Building the Kantorovich potential of five electrons on 7 sites of a honeycomb lattice

A finite lattice model has five electrons, at most two per site. Along two unit vectors at 60°, the sites are A (3,0), B (4,0), C (2,1), D (4,1), E (1,4), F (2,4), G (0,5). The Coulomb pair energy 36/r is rounded to w = 36, 21, 18, 14, 12, 10, 10, 9, 8, 8 at squared distances r² = 1, 3, 4, 7, 9, 12, 13, 16, 19, 21. A pair on one site has w = 110. The mean occupations are ρ = A 0.4, B 0.45, C 0.45, D 0.55, E 0.95, F 1.05, G 1.15. A plan is a mixture of configurations (lists of occupied sites) with these means, and V is the least mean repulsion of any plan. No quantum state with these occupations has less.

The pair energies are
    A   B   C   D   E   F   G
A 110  36  36  21  10  10   8
B     110  21  36  10  10   8
C         110  18  14  12  10
D             110  12  14   9
E                 110  36  36
F                     110  21
G                         110

Given any potential u on the sites, call a configuration's repulsion minus its sum of u its net energy. If c is the lowest of the 266 net energies, averaging gives V ≥ c + Σ u_i ρ_i. Start from the Hartree potential Σ_j w_ij ρ_j, rounded: u = A 117, B 122, C 121, D 130, E 205, F 195, G 199. The lowest is ADEFG, with c = 177 − 117 − 130 − 205 − 195 − 199 = −669, so V ≥ −669 + 856 = 187.

If every lowest configuration has at most k electrons in a set S, but ρ(S) > k, raising u on S by δ gains δ(ρ(S) − k), until a fuller configuration ties. Each step scans many sets for an S with a large gain. It lists the configurations that are lowest, then one that ties with them soonest and its present net energy.
1. S = FG has ρ = 2.2 but gets 2 from ADEFG. BEFGG has 3 there, at 296 − 122 − 205 − 195 − 199 − 199 = −624, so δ = 45. Now u = (117, 122, 121, 130, 205, 240, 244), c = −759, V ≥ 196.
2. S = ABCF has ρ = 2.35 but gets at most 2 from ADEFG, BEFGG, DEFGG. BCEFG has 3 there, at 178 − 122 − 121 − 205 − 240 − 244 = −754, so δ = 5. Now u = (122, 127, 126, 130, 205, 245, 244), c = −769, V ≥ 197.75.
3. S = CDFG has ρ = 3.2 but gets 3 from ADEFG, BCEFG, BEFGG. CDEFG has 4 there, at 182 − 126 − 130 − 205 − 245 − 244 = −768, so δ = 1. Now u = (122, 127, 127, 131, 205, 246, 245), c = −772, V ≥ 197.95.
4. S = ACFG has ρ = 3.05 but gets 3 from ADEFG, BCEFG, BEFGG, CDEFG. BFFGG has 4 there, at 340 − 127 − 246 − 246 − 245 − 245 = −769, so δ = 3. Now u = (125, 127, 130, 131, 205, 249, 248), c = −781, V ≥ 198.1.

The lowest configurations can now be mixed into ρ, and such a plan attains the bound:
probability | configuration | repulsion | sum of u
0.4 | ADEFG | 21 + 10 + 10 + 8 + 12 + 14 + 9 + 36 + 36 + 21 = 177 | 958
0.3 | BCEFG | 21 + 10 + 10 + 8 + 14 + 12 + 10 + 36 + 36 + 21 = 178 | 959
0.15 | CDEFG | 18 + 14 + 12 + 10 + 12 + 14 + 9 + 36 + 36 + 21 = 182 | 963
0.1 | BEFGG | 10 + 10 + 8 + 8 + 36 + 36 + 36 + 21 + 21 + 110 = 296 | 1077
0.05 | BFFGG | 10 + 10 + 8 + 8 + 110 + 21 + 21 + 21 + 21 + 110 = 340 | 1121
Hence V = 0.4·177 + 0.3·178 + 0.15·182 + 0.1·296 + 0.05·340 = 198.1, which is 230.12 below the mean field, ½Σ_ij w_ij ρ_i ρ_j ≈ 428.22. Relative to that 230.12, the gap was 4.8% initially, 0.91% after step 1, 0.15% after step 2 and 0.065% after step 3.